A moment hierarchy for spins 5/2 on a polyhedron of 12 triangles, 9 quadrilaterals and 1 hexagon

All 19 sites have spin s = 5/2. H = Σ J Sᵢ·Sⱼ over 39 bonds:
J = 1 on the path 1–2–…–19, 1–14, 1–18, 2–5, 2–7, 3–18, 4–6, 4–17, 4–18, 6–9, 6–10, 6–17, 8–11, 8–13, 10–12, 10–17, 12–15, 12–16, 12–17, 14–19, 16–18, 16–19
It has 6.1×10¹⁴ states and 6 site symmetries. Enclose its ground-state energy E₀.

Bounds are rounded outwards (lower ones down, upper ones up). Gaps and percentages come from the printed bounds.

Luttinger–Tisza. As a matrix, J + diag(μ) ⪰ 0 for μ = 2.95 on {1,7,13}, 3.97 on {2,8,14}, 2.6 on {3,5,9,11,15,19}, 1.72 on {4,10,16}, 2.88 on {6,12,18} and 4.84 on {17}. Then H + ½Σ μSᵢ² is a sum of squares, and E₀ ≥ −½Σ μ s(s+1) = −½(3×2.95×8.75 + 3×3.97×8.75 + 6×2.6×8.75 + 3×1.72×8.75 + 3×2.88×8.75 + 4.84×8.75) ≥ −240.63. With s² instead, unentangled states have ⟨H⟩ ≥ −171.88.

Or split H into solvable pieces and their symmetry images, and add up the minima. S(A) sums the spins on the sites A:
  S₁₇·S(4,6,10,12,16,18) ≥ −(5/2)×(15 + 1) = −40
  S₁·S(2,14,18) ≥ −(5/2)×(15/2 + 1) = −21.25; likewise S₇·S(2,6,8) and S₁₃·S(8,12,14)
  S₂·S(3,5) ≥ −(5/2)×(5 + 1) = −15; likewise S₈·S(9,11) and S₁₄·S(15,19)
  0.5 S(3,4,18)² ≥ 0.5×(1/2)×(3/2) = 0.375; likewise S(4,5,6)², S(6,9,10)², S(10,11,12)², S(12,15,16)² and S(16,18,19)²
Subtract the squares' s(s+1) terms, 9×8.75 = 78.75. So E₀ ≥ −40 − 3×21.25 − 3×15 + 6×0.375 − 78.75 = −225.25. Luttinger–Tisza's optimum would make S₁·S(2,14,18) ≈ −25.8, below its minimum.

Matrix-product states of spin 9/2 keeping 10, 30, 100 and 300 multiplets (84 s) certify E₀ ≤ −183.12, −187.40, −188.77 and −189.05. From below, minimize ⟨H⟩ over moments that obey ⟨O†O⟩ ≥ 0 for O in a growing span of operators, and two commutator conditions that any ground state meets. Quadratics are Sᵢ·Sⱼ, Sᵢ×Sⱼ and the symmetric traceless tensors SᵢᵃSⱼᵇ (also with i = j). Gaps are relative to the best trial energy, −189.05:
  the identity and the 19 spins, which is Luttinger–Tisza with the best μ (37 moments, <0.1 s): E₀ ≥ −240.22, gap 27%
  + quadratics on the 39 bonds (520 moments, 0.2 s): E₀ ≥ −193.00, gap 2.1%
  + ⟨[H, Sᵢ·Sⱼ×Sₖ]⟩ = 0 on connected sites, where it needs no new moments (520 moments, 0.3 s): E₀ ≥ −192.99, gap 2.1%
  + ⟨[O†, [H, O]]⟩ ≥ 0 on bonds (544 moments, 0.8 s): no gain at this precision
So −10.158 ≤ E₀/19 ≤ −9.950. Entanglement gains at least −171.88 + 189.05 = 17.17, and the enclosure's width, 3.94, is 23% of that.

The quadratics gain 47.22 in reaching −193.00. That bound falls to −199.27 (13% of the gain lost) without Sᵢ·Sⱼ, falls to −234.25 (87% of the gain lost) without Sᵢ×Sⱼ and barely changes without the tensors.

Uncertified mean ⟨Sᵢ·Sⱼ⟩ in the last relaxation (trial state in brackets), for 54 of the 171 pairs:
  distance 1: −6.65 (−6.60) on 6 pairs like 1–2, −6.76 (−6.80) on 3 pairs like 1–18, −6.77 (−6.69) on 6 pairs like 2–3, −5.58 (−6.06) on 6 pairs like 3–4, −5.65 (−5.92) on 6 pairs like 3–18, 1.06 (2.69) on 6 pairs like 4–6, −5.38 (−5.61) on 3 pairs like 4–17
  distance 2: 6.00 (5.79) on 6 pairs like 1–3
  distance 3: −5.63 (−5.54) on 6 pairs like 1–6
  distance 4: 5.69 (5.38) on 6 pairs like 1–9
The pieces' gap of 19% arises as the trial state's unrounded correlations give S₁₇·S(4,6,10,12,16,18) ≈ −33.2 against −40, S₁·S(2,14,18) ≈ −20.0 against −21.25, S₂·S(3,5) ≈ −13.4 against −15 and 0.5 S(3,4,18)² ≈ 3.8 against 0.375.

With ⟨H⟩ at most the trial energy, quadratics and commutators certify that in any ground state ⟨Sᵢ·Sⱼ⟩, averaged over the 6 pairs like 4–6, is in [−2.83, 5.47], which leaves its sign open. Likewise 6.6 ≤ S(S+1) ≤ 133.7, so the total spin is between 5/2 and 21/2.